A lower bound worked in full for silylethylene (H₃SiCHCH₂) with C1–C2 at 2.6 Å, (4e, 4o)

The model geometry is Cs, with these bond lengths in Å: C1–C2 1.32; Si–C2 1.88; C1–H1 1.08; C1–H2 1.08; C2–H3 1.08; Si–H4 1.46; Si–H5, Si–H6 1.47. Angles: C1–C2–Si 125°, H3–C2–Si 117°, H4–Si–C2 110°, H5–Si–C2 109°, H1–C1–C2 123°, H2–C1–C2 122°. Dihedrals: H5–Si–C2–C1 121°, C1–C2–Si–H4 0°, H1–C1–C2–Si 180°, H2–C1–C2–Si 0°, H3–C2–Si–H4 180°. From there C1–C2 is set to 2.6 Å, the pieces moving rigidly. H is the Coulomb Hamiltonian of 4 electrons in the 4 natural orbitals of a ¹A′ CASSCF/6-31G solution, with 14 inner orbitals (12 a′, 2 a″) kept full.

Orbitals (Cs labels; main atomic weights):
1 (a′): σ(C1–C2); C2 2p 39%, C1 2p 38%
2 (a″): π(C1–C2); C1 2p 49%, C2 2p 48%
3 (a″): π*(C1–C2); C1 2p 50%, C2 2p 47%
4 (a′): σ*(C1–C2); C2 2p 37%, C1 2p 35%

With E_pq = Σ_σ a†_pσ a_qσ, and leaving out the constant energy of the nuclei and inner orbitals, H = Σ h_pq E_pq + ½ Σ (pq|rs)(E_pq E_rs − δ_qr E_ps). The integrals below, rounded to whole millihartrees (mEh), define this finite model, whose lower bounds say nothing about the continuum. Those not related to them by permutation symmetry are zero.
h₁₁ = −1513, h₂₂ = −1289, h₃₃ = −1266, h₄₄ = −1375, h₁₄ = −18, h₂₃ = −8
(11|11) = 446, (22|22) = 366, (33|33) = 382, (44|44) = 460, (11|22) = 360, (11|33) = 362, (11|44) = 445, (22|33) = 373, (22|44) = 372, (33|44) = 378
(12|12) = 26, (13|13) = 18, (14|14) = 174, (23|23) = 183, (24|24) = 23, (34|34) = 26
(11|14) = 8, (11|23) = 6, (12|13) = 2, (12|24) = 1, (12|34) = 25, (13|24) = 21, (13|34) = 2, (14|22) = 4, (14|23) = 145, (14|33) = 7, (14|44) = 6, (22|23) = 4, (23|33) = 8, (23|44) = 4, (24|34) = 1

Enclose its lowest singlet energy E by a trial state and a certificate short enough to check.

Energy bounds are rounded outwards (lower ones down, upper ones up), and floors on eigenvalues and the certificate's constant are rounded down. Gaps come from the printed energies.

The determinant Φ with occupations |2200⟩ has E₀ = 2h₁₁ + 2h₂₂ + (11|11) + (22|22) + 4(11|22) − 2(12|12) = −3404. These orthogonal functions have its spin:
E₃₂²Φ/2, with coupling to Φ (23|23) = 183, lies −2h₂₂ + 2h₃₃ − (22|22) + (33|33) − 4(11|22) + 4(11|33) + 2(12|12) − 2(13|13) = 86 above it
E₄₁²Φ/2, with coupling to Φ (14|14) = 174, lies −2h₁₁ + 2h₄₄ − (11|11) + (44|44) − 4(11|22) + 4(22|44) + 2(12|12) − 2(24|24) = 344 above it
E₃₁²E₄₂²Φ/4, with coupling to Φ 0
E₃₁E₄₂Φ, with squared norm 4 and coupling to Φ 4(13|24) − 2(14|23) = −206
On Φ and these, H − E₀ has the lower triangle [0; 183, 86; 174, 0, 344; 0, 174, 183, 424; −206, −340, −340, −206, 350]. The coefficients 1, −0.96, −0.52, 0.35, −0.18 give E ≤ −3404 − 561.3408/2.4441 ≤ −3633.67. Full CI, which is numerically exact, gives E ≤ −3651.620, so the correlation energy E₀ − E is 247.620 mEh.

On 4 electrons, H is a sum over pairs of K = (h + h′)/3 + v, where h and h′ act on the pair's two electrons and v is their repulsion. A singlet has on average 3 singlet and 3 triplet pairs. Each costs at least K's lowest eigenvalue for its spin (the D condition). The normalized pair 11 has 2×(−1513)/3 + 446 = −562.7, and 12 has (−1513 − 1289)/3 + 360 ± 26. Here are K's blocks, as rounded lower triangles, each with a floor on its eigenvalues that was proved by exact elimination.
Singlet 11, 14, 22, 23, 33, 44: [−562.7; 2.8, −343.7; 26.0, 1.4, −493.3; 2.8, 46.0, 1.9, −295.7; 18.0, 2.8, 183.0, 7.5, −462.0; 174.0, 0, 23.0, 1.4, 26.0, −456.7] ≥ −692.9
Singlet 12, 13, 24, 34: [−548.0; 5.3, −546.3; −1.0, 170.0, −493.0; 166.0, 3.0, 2.3, −476.3] ≥ −692.8
Triplet 12, 13, 24, 34: [−600.0; 1.3, −582.3; 3.0, −120.0, −539.0; −124.0, 1.0, 0.3, −528.3] ≥ −694.1
Triplet 14, 23: [−691.7; 4.0, −661.7] ≥ −692.3
So E ≥ −3×692.9 − 3×694.1 = −4161.0, a gap of 206% of the correlation energy.

Holes give the Q condition. The full shell has the Fock elements F₁₁ = −1513 + 446 + 2×360 − 26 + 2×362 − 18 + 2×445 − 174 = 1049, F₂₂ = −1289 + 366 + 2×360 − 26 + 2×373 − 183 + 2×372 − 23 = 1055, F₃₃ = −1266 + 382 + 2×362 − 18 + 2×373 − 183 + 2×378 − 26 = 1115, F₄₄ = −1375 + 460 + 2×445 − 174 + 2×372 − 23 + 2×378 − 26 = 1252, F₁₄ = 15 and F₂₃ = 21, and the energy tr(h + F) = −972. Its 4 holes have −F for h and the same repulsion, and form 3 singlet and 3 triplet pairs.
Singlet 11, 14, 22, 23, 33, 44: [−253.3; 4.2, −148.0; 26.0, 1.4, −337.3; 2.8, 46.0, −4.2, −167.3; 18.0, 2.8, 183.0, 1.4, −361.3; 174.0, 1.4, 23.0, 1.4, 26.0, −374.7] ≥ −533.6
Singlet 12, 13, 24, 34: [−315.3; 1.0, −341.3; 0, 170.0, −374.0; 166.0, 4.0, −2.0, −385.0] ≥ −529.4
Triplet 12, 13, 24, 34: [−367.3; −3.0, −377.3; 2.0, −120.0, −420.0; −124.0, 0, −4.0, −437.0] ≥ −531.7
Triplet 14, 23: [−496.0; 4.0, −533.3] ≥ −533.8
So E ≥ −972 − 3×533.6 − 3×533.8 = −4174.2, a gap of 211%.

Subtracting squares first does better. Let γ_pq = ⟨E_pq⟩ and Γ_pq,rs = Σ_στ ⟨a†_pσ a†_qτ a_sτ a_rσ⟩ = Γ_qp,sr = Γ_rs,pq in a real state, so that ⟨H⟩ = Σ h_pq γ_pq + ½ Σ (pr|qs) Γ_pq,rs. ‖B‖² is ⟨B†B⟩ summed over any spin components, P†_pq = a†_p↑a†_q↓ + a†_q↑a†_p↓ (one term if p = q), and σ_pq = a†_p σ a_q with Pauli's matrices.
s₁ = ‖E₁₄ + 0.79E₂₃ + 0.71E₃₂ + 0.5E₄₁‖² = 0.25γ₁₁ + 0.5041γ₂₂ + 0.6241γ₃₃ + γ₄₄ + 1.25Γ₁₄,₄₁ + 1.1282Γ₂₃,₃₂ + Γ₁₁,₄₄ + 2.21Γ₁₂,₄₃ + 2.29Γ₁₃,₄₂ + 1.1218Γ₂₂,₃₃
s₂ = ‖E₁₂ + 0.63E₄₃‖² = γ₂₂ + 0.3969γ₃₃ + Γ₁₂,₂₁ + 0.3969Γ₃₄,₄₃ + 1.26Γ₁₃,₂₄
s₃ = ‖P†₁₁ + 0.44P†₄₄ + 0.23P†₂₂ + 0.12P†₃₃‖² = 1.2609 − γ₁₁ − 0.0529γ₂₂ − 0.0144γ₃₃ − 0.1936γ₄₄ + 0.5Γ₁₁,₁₁ + 0.02645Γ₂₂,₂₂ + 0.0072Γ₃₃,₃₃ + 0.0968Γ₄₄,₄₄ + 0.23Γ₁₁,₂₂ + 0.12Γ₁₁,₃₃ + 0.44Γ₁₁,₄₄ + 0.0276Γ₂₂,₃₃ + 0.1012Γ₂₂,₄₄ + 0.0528Γ₃₃,₄₄
s₄ = ‖σ₁₁ + 0.37σ₂₂ − 0.15σ₁₄‖² = 3γ₁₁ + 0.4107γ₂₂ + 0.0675γ₄₄ − 0.9γ₁₄ − 3Γ₁₁,₁₁ − 0.74Γ₁₂,₁₂ − 1.48Γ₁₂,₂₁ − 0.045Γ₁₄,₁₄ − 0.0225Γ₁₄,₄₁ − 0.4107Γ₂₂,₂₂ + 0.9Γ₁₁,₁₄ + 0.222Γ₁₂,₂₄ + 0.111Γ₁₂,₄₂
s₅ = ‖E₂₂ − 0.92E₁₁ + 0.82E₃₃ − 0.77E₄₄‖² = 0.8464γ₁₁ + γ₂₂ + 0.6724γ₃₃ + 0.5929γ₄₄ + 0.8464Γ₁₁,₁₁ − 1.84Γ₁₂,₁₂ − 1.5088Γ₁₃,₁₃ + 1.4168Γ₁₄,₁₄ + Γ₂₂,₂₂ + 1.64Γ₂₃,₂₃ − 1.54Γ₂₄,₂₄ + 0.6724Γ₃₃,₃₃ − 1.2628Γ₃₄,₃₄ + 0.5929Γ₄₄,₄₄
s₆ = ‖P†₁₂ + 0.49P†₃₄ − 0.12P†₂₄ + 0.01P†₁₃‖² = 2.5092 − 1.0001γ₁₁ − 1.0144γ₂₂ − 0.2402γ₃₃ − 0.2545γ₄₄ + 0.2302γ₁₄ + 0.0976γ₂₃ + Γ₁₂,₁₂ + Γ₁₂,₂₁ + 0.0001Γ₁₃,₁₃ + 0.0001Γ₁₃,₃₁ + 0.0144Γ₂₄,₂₄ + 0.0144Γ₂₄,₄₂ + 0.2401Γ₃₄,₃₄ + 0.2401Γ₃₄,₄₃ + 0.02Γ₁₂,₁₃ − 0.24Γ₁₂,₂₄ + 0.02Γ₁₂,₃₁ + 0.98Γ₁₂,₃₄ − 0.24Γ₁₂,₄₂ + 0.98Γ₁₂,₄₃ − 0.0024Γ₁₃,₂₄ + 0.0098Γ₁₃,₃₄ − 0.0024Γ₁₃,₄₂ + 0.0098Γ₁₃,₄₃ − 0.1176Γ₂₄,₃₄ − 0.1176Γ₂₄,₄₃
s₇ = ‖P†₂₂ + 0.67P†₃₃ − 0.24P†₁₁ − 0.16P†₄₄‖² = 1.5321 − 0.0576γ₁₁ − γ₂₂ − 0.4489γ₃₃ − 0.0256γ₄₄ + 0.0288Γ₁₁,₁₁ + 0.5Γ₂₂,₂₂ + 0.22445Γ₃₃,₃₃ + 0.0128Γ₄₄,₄₄ − 0.24Γ₁₁,₂₂ − 0.1608Γ₁₁,₃₃ + 0.0384Γ₁₁,₄₄ + 0.67Γ₂₂,₃₃ − 0.16Γ₂₂,₄₄ − 0.1072Γ₃₃,₄₄
s₈ = ‖P†₁₃ + 0.64P†₂₄ + 0.09P†₁₂ − 0.04P†₃₄‖² = 2.8386 − 1.0081γ₁₁ − 0.4177γ₂₂ − 1.0016γ₃₃ − 0.4112γ₄₄ − 0.0352γ₁₄ − 0.1288γ₂₃ + 0.0081Γ₁₂,₁₂ + 0.0081Γ₁₂,₂₁ + Γ₁₃,₁₃ + Γ₁₃,₃₁ + 0.4096Γ₂₄,₂₄ + 0.4096Γ₂₄,₄₂ + 0.0016Γ₃₄,₃₄ + 0.0016Γ₃₄,₄₃ + 0.18Γ₁₂,₁₃ + 0.1152Γ₁₂,₂₄ + 0.18Γ₁₂,₃₁ − 0.0072Γ₁₂,₃₄ + 0.1152Γ₁₂,₄₂ − 0.0072Γ₁₂,₄₃ + 1.28Γ₁₃,₂₄ − 0.08Γ₁₃,₃₄ + 1.28Γ₁₃,₄₂ − 0.08Γ₁₃,₄₃ − 0.0512Γ₂₄,₃₄ − 0.0512Γ₂₄,₄₃

In ⟨H⟩ − 112.5s₁ − 11.2s₂ − 122.4s₃ − 13.8s₄ − 5s₅ − 31s₆ − 38s₇ − 10s₈, these coefficients change:
constant: −1.2609×122.4 − 2.5092×31 − 1.5321×38 − 2.8386×10 ≥ −318.73
γ₁₁: −1513 − 0.25×112.5 + 122.4 − 3×13.8 − 0.8464×5 + 1.0001×31 + 0.0576×38 + 1.0081×10 ≈ −1421.08
γ₂₂: −1289 − 0.5041×112.5 − 11.2 + 0.0529×122.4 − 0.4107×13.8 − 5 + 1.0144×31 + 38 + 0.4177×10 ≈ −1287.48
γ₃₃: −1266 − 0.6241×112.5 − 0.3969×11.2 + 0.0144×122.4 − 0.6724×5 + 0.2402×31 + 0.4489×38 + 1.0016×10 ≈ −1307.74
γ₄₄: −1375 − 112.5 + 0.1936×122.4 − 0.0675×13.8 − 0.5929×5 + 0.2545×31 + 0.0256×38 + 0.4112×10 ≈ −1454.73
γ₁₄: −36 + 0.9×13.8 − 0.2302×31 + 0.0352×10 ≈ −30.36
γ₂₃: −16 − 0.0976×31 + 0.1288×10 ≈ −17.74
Γ₁₁,₁₁: 223 − 0.5×122.4 + 3×13.8 − 0.8464×5 − 0.0288×38 ≈ 197.87
Γ₁₂,₁₂: 360 + 0.74×13.8 + 1.84×5 − 31 − 0.0081×10 ≈ 348.33
Γ₁₂,₂₁: 26 − 11.2 + 1.48×13.8 − 31 − 0.0081×10 ≈ 4.14
Γ₁₃,₁₃: 362 + 1.5088×5 − 0.0001×31 − 10 ≈ 359.54
Γ₁₃,₃₁: 18 − 0.0001×31 − 10 ≈ 8
Γ₁₄,₁₄: 445 + 0.045×13.8 − 1.4168×5 ≈ 438.54
Γ₁₄,₄₁: 174 − 1.25×112.5 + 0.0225×13.8 ≈ 33.69
Γ₂₂,₂₂: 183 − 0.02645×122.4 + 0.4107×13.8 − 5 − 0.5×38 ≈ 161.43
Γ₂₃,₂₃: 373 − 1.64×5 = 364.8
Γ₂₃,₃₂: 183 − 1.1282×112.5 ≈ 56.08
Γ₂₄,₂₄: 372 + 1.54×5 − 0.0144×31 − 0.4096×10 ≈ 375.16
Γ₂₄,₄₂: 23 − 0.0144×31 − 0.4096×10 ≈ 18.46
Γ₃₃,₃₃: 191 − 0.0072×122.4 − 0.6724×5 − 0.22445×38 ≈ 178.23
Γ₃₄,₃₄: 378 + 1.2628×5 − 0.2401×31 − 0.0016×10 ≈ 376.85
Γ₃₄,₄₃: 26 − 0.3969×11.2 − 0.2401×31 − 0.0016×10 ≈ 14.1
Γ₄₄,₄₄: 230 − 0.0968×122.4 − 0.5929×5 − 0.0128×38 ≈ 214.7
Γ₁₁,₁₄: 16 − 0.9×13.8 = 3.58
Γ₁₁,₂₂: 26 − 0.23×122.4 + 0.24×38 ≈ 6.97
Γ₁₁,₃₃: 18 − 0.12×122.4 + 0.1608×38 ≈ 9.42
Γ₁₁,₄₄: 174 − 112.5 − 0.44×122.4 − 0.0384×38 ≈ 6.18
Γ₁₂,₁₃: 12 − 0.02×31 − 0.18×10 = 9.58
Γ₁₂,₂₄: 2 − 0.222×13.8 + 0.24×31 − 0.1152×10 ≈ 5.22
Γ₁₂,₃₁: 4 − 0.02×31 − 0.18×10 = 1.58
Γ₁₂,₃₄: 42 − 0.98×31 + 0.0072×10 ≈ 11.69
Γ₁₂,₄₂: 8 − 0.111×13.8 + 0.24×31 − 0.1152×10 ≈ 12.76
Γ₁₂,₄₃: 290 − 2.21×112.5 − 0.98×31 + 0.0072×10 ≈ 11.07
Γ₁₃,₂₄: 50 − 1.26×11.2 + 0.0024×31 − 1.28×10 ≈ 23.16
Γ₁₃,₃₄: 4 − 0.0098×31 + 0.08×10 ≈ 4.5
Γ₁₃,₄₂: 290 − 2.29×112.5 + 0.0024×31 − 1.28×10 ≈ 19.65
Γ₁₃,₄₃: 14 − 0.0098×31 + 0.08×10 ≈ 14.5
Γ₂₂,₃₃: 183 − 1.1218×112.5 − 0.0276×122.4 − 0.67×38 ≈ 27.96
Γ₂₂,₄₄: 23 − 0.1012×122.4 + 0.16×38 ≈ 16.69
Γ₂₄,₃₄: 8 + 0.1176×31 + 0.0512×10 ≈ 12.16
Γ₂₄,₄₃: 2 + 0.1176×31 + 0.0512×10 ≈ 6.16
Γ₃₃,₄₄: 26 − 0.0528×122.4 + 0.1072×38 ≈ 23.61
Sharing each, unrounded, among its equal moments gives new integrals, and a new K.
Singlet 11, 14, 22, 23, 33, 44: [−551.64; −4.63, −486.38; 6.97, 1.41, −535.46; 2.83, 46.00, 1.48, −444.19; 9.42, 2.83, 27.96, 7.13, −515.37; 6.18, 1.33, 16.69, 1.41, 23.61, −540.42] ≥ −555.52
Singlet 12, 13, 24, 34: [−550.38; 2.62, −542.07; 3.93, 21.41, −520.45; 11.38, 4.44, 6.20, −529.87] ≥ −555.49
Triplet 12, 13, 24, 34: [−558.67; 1.04, −558.06; 1.29, 1.76, −557.37; 0.31, 0.06, 0.04, −558.06] ≥ −559.53
Triplet 14, 23: [−553.75; 4.00, −556.35] ≥ −559.26
So E ≥ −318.73 − 3×555.52 − 3×559.53 = −3663.88, a gap of 5.0%, and with the short trial state −3663.88 ≤ E ≤ −3633.67.

What each square buys, with the weights optimized afresh each time:
square | E ≥ with those up to it | E ≥ with all but it
s₁ | −3755.6 | −4138
s₂ | −3724.1 | −3676.1
s₃ | −3717.4 | −3708.1
s₄ | −3687.1 | −3709.2
s₅ | −3679.1 | −3680.7
s₆ | −3673.0 | −3677.8
s₇ | −3665.5 | −3672.7
s₈ | −3663.2 | −3665.5

A semidefinite program over all squares of aa, a†a† and a†a (DQG) certifies −3655.99 (a gap of 1.8%, in 0.03 s). Adding T1 and T2′, the sums of two squares of cubic operators whose three-electron terms cancel, gives −3651.822 (a gap of 0.082%, in 0.08 s).